A moment bootstrap for the Hubbard model with exchange on the frustrated diamond chain at n = 1

Spin-½ electrons move on an infinite one-dimensional lattice with sites A, B and C in each cell. Each cell's bonds, with the far end's cell offset in brackets, are of two types:
  α (sides): A–B, A–C, B–A(1), C–A(1), with t = 1
  β (short diagonals): B–C, with t = −1
Coordination numbers are 4 for A, and 3 for B and C.

  H = Σ_bonds [−t T_ij + J S_i·S_j] + Σ_sites U d_i,

with T_ij = Σ_σ (c†_iσ c_jσ + h.c.), n_i = n_i↑ + n_i↓, d_i = n_i↑ n_i↓ and S_i the spin at i. Here J = 2 and U = 1. There is n = 1 electron per site, and e is the ground-state energy per site. Which families of operators raise the lower bound on e most?

Bounds on e are rounded outwards (lower ones down, upper ones up). Gaps and percentages come from the rounded bounds.

For any operators O_a, the matrix ⟨O_a† O_b⟩ is positive semidefinite. The expectation values (moments) of a ground state averaged over the symmetries of H obey this. So the least energy of all symmetric moments that do, and that have the given density, is a lower bound, which a sum of squares certifies. Sites are named by position, so B1 is site B of cell 1. The equations of motion
  [c↑(A1), H] = −[c↑(B0) + c↑(C0) + c↑(B1) + c↑(C1)] + n↓(A1) c↑(A1) + ([S(B0) + S(C0) + S(B1) + S(C1)]·σ c(A1))↑,
  [c↑(B0), H] = −[c↑(A0) + c↑(A1)] + n↓(B0) c↑(B0) + c↑(C0) + ([S(A0) + S(C0) + S(A1)]·σ c(B0))↑
suggest which O to try, with σ the Pauli matrices.

Positive density matrices on single bonds, kept throughout, give e ≥ −4.6553. At that optimum the amplitudes g = ⟨c†_i↑ c_j↑⟩ around site A have Σg² = 4 × 0.456² ≈ 0.832, above Pauli's limit ⟨n↑⟩(1 − ⟨n↑⟩) = 0.500 × 0.500 ≈ 0.250. Operators are taken from windows: those of radius 0 to 2, counted in bonds, around the site A0 hold 1, 5 and 7 sites. Taking as O every c_i and c†_i in the largest window gives −3.7932. That optimum has Σg² = 4 × 0.216² ≈ 0.187. The site is empty, spin up, spin down or doubly occupied with probabilities 0.0246, 0.4754, 0.4754 and 0.0246, for which Cauchy–Schwarz allows 0.4754(√0.0246 + √0.0246)² ≈ 0.047, so no state has these moments. Adding b_iσ = (2n_i,−σ − 1)c_iσ gives −3.1219. With windows of radius 0, 1 and 2 this bound is −4.6553, −3.2452 and −3.1219.

Upper bounds come from trial states. Uncorrelated sites, filled at random so as to minimize just the on-site terms, have energy 0. A Hartree–Fock state in a doubled cell (densities that differ by up to 0.25 on equivalent sites) gives e ≤ −1.4031. Matrix-product states of bond dimension 16 and 40 give e ≤ −1.5985 and −1.6023. A gap is the distance from a lower bound to −1.6023, relative to the energy 1.6023 gained over the uncorrelated sites.

Each round now tries every remaining family and keeps the best. One-site operators fill the window of radius 2, and the others that of radius 1, which has 6 bonds. Here a pair i, j is a bond; a triple i, j, k is any three connected sites; l is two bonds from i; ñ_i = n_i − 1. Adjoints and all spin components are included. The 4-site ρ is the density matrix of the sites A0 B0 C0 A1. A ground state also has ⟨[H, O]⟩ = 0, which is tried for number-conserving O of low degree whose equation needs no new moments. Each entry is the rise of the rounded lower bound, in percent of the distance 1.5196 from −3.1219 to the upper bound, and 0 stands for anything under 0.05.
family | new moments at first | round 1 | round 2 | round 3 | round 4 | round 5 | round 6
{n_i, n_i², S_i, c†_i c_j} | 61 | 69.3 | 0 | 0 | 0.1 | 0.2 | 0
{c_i c_i, c_i c_j} | 25 | 13.8 | 0 | 0 | 0 | 0 | 0
ñ_i c_j | 44 | 0.7 | 0.7 | 0.2 | 0.1 | 0.5 | 0.3
S_i c_j | 51 | 89.3 | kept | kept | kept | kept | kept
c†_i c_j c_j | 47 | 0.6 | 1.1 | 0.3 | 0.2 | 0.3 | 0.4
S_i S_j | 12 | 49.3 | 0 | 0 | 0 | 0 | 0
S_i b_j | 51 | 82.9 | 2.1 | kept | kept | kept | kept
c†_i c_j c_k | 164 | 42.0 | 0.5 | 0.5 | 0.7 | kept | kept
c†_i c_l | 15 | 0 | 0 | 0 | 0 | 0 | 0
c_i c_l | 10 | 0 | 0 | 0 | 0 | 0 | 0
S_i c_l | 33 | 0 | 0.5 | 0.5 | 0.7 | 1.2 | kept
4-site ρ | 283 | 77.3 | 1.6 | 1.1 | kept | kept | kept
⟨[H, O]⟩ = 0 | 0 | no equations | 0 | 0 | 0.1 | 0.1 | 0.1
Once S_i c_j is in, the gain from S_i c_l grows from 0% to 0.5%. Most of what S_i b_j offered in round 1 is also supplied by S_i c_j. Most of what 4-site ρ offered in round 1 is also supplied by S_i c_j.

In the ladder each row adds to those above it. The last columns are some uncertified means at one optimum. Sums and limits use their unrounded values.
added | moments | largest matrix | seconds for this solve alone | lower bound | gap | d_i on B and C | T_ij on α | S_i·S_j on α | T_ij on β | S_i·S_j on β | Σg² | its Cauchy–Schwarz limit
bonds only | 22 | 4 | <0.1 | −4.6553 | 191% | 0.147 | 1.824 | −0.529 | −1.824 | −0.529 | 0.832 | 0.208
c_i | 27 | 7 | <0.1 | −3.7932 | 137% | 0.025 | 0.864 | −0.713 | −0.864 | −0.713 | 0.187 | 0.047
b_i | 38 | 14 | <0.1 | −3.1219 | 95% | 0.062 | 0.599 | −0.658 | −0.706 | −0.594 | 0.090 | 0.108
S_i c_j | 89 | 26 | <0.1 | −1.7647 | 10% | 0.137 | 0.700 | −0.195 | −0.928 | −0.192 | 0.123 | 0.184
S_i b_j | 153 | 38 | 0.1 | −1.7327 | 8.1% | 0.148 | 0.710 | −0.189 | −0.902 | −0.180 | 0.126 | 0.187
4-site ρ | 411 | 38 | 0.7 | −1.7156 | 7.1% | 0.143 | 0.741 | −0.198 | −0.812 | −0.108 | 0.137 | 0.194
c†_i c_j c_k | 609 | 74 | 2 | −1.7047 | 6.4% | 0.139 | 0.736 | −0.200 | −0.792 | −0.099 | 0.135 | 0.195
S_i c_l | 654 | 82 | 2 | −1.6866 | 5.3% | 0.145 | 0.729 | −0.186 | −0.825 | −0.129 | 0.133 | 0.195
c†_i c_j c_j | 692 | 94 | 2 | −1.6811 | 4.9% | 0.144 | 0.727 | −0.186 | −0.819 | −0.127 | 0.132 | 0.195
all the others at once | 773 | 106 | 3 | −1.6709 | 4.3% | 0.144 | 0.736 | −0.185 | −0.801 | −0.112 | 0.135 | 0.199
A spin with four neighbours has Σ_j S_i·S_j ≥ −1.5. In the row 'b_i', site A holds a spin with probability 0.877, which allows −1.316, yet the sum is −2.630. The later rows respect this to 0.01 at that site.

From the bound −1.6811 after round 6, leaving out c_i costs 0.0767; S_i c_j costs 0.0512; b_i costs 0.0228; 4-site ρ costs 0.0199; S_i c_l costs 0.0190; c†_i c_j c_k costs 0.0180; S_i b_j costs 0.0087; c†_i c_j c_j costs 0.0055.

The gap 0.0686 of the best bound splits among the terms of H by the difference of their uncertified means:
term | coefficient per site | mean in the bound | in the best trial state | part of the gap
d_i on A | 1/3 | 0.149 | 0.136 | −0.004
d_i on B and C | 2/3 | 0.144 | 0.136 | −0.005
T_ij on α bonds | −4/3 | 0.736 | 0.656 | 0.107
S_i·S_j on α bonds | 8/3 | −0.185 | −0.173 | 0.032
T_ij on β bonds | 1/3 | −0.801 | −0.915 | −0.038
S_i·S_j on β bonds | 2/3 | −0.112 | −0.147 | −0.023

Result: −1.6709 ≤ e ≤ −1.6023, a gap of 4.3%. The best mean-field energy found, −1.4031, is too high by 0.1992 to 0.2678.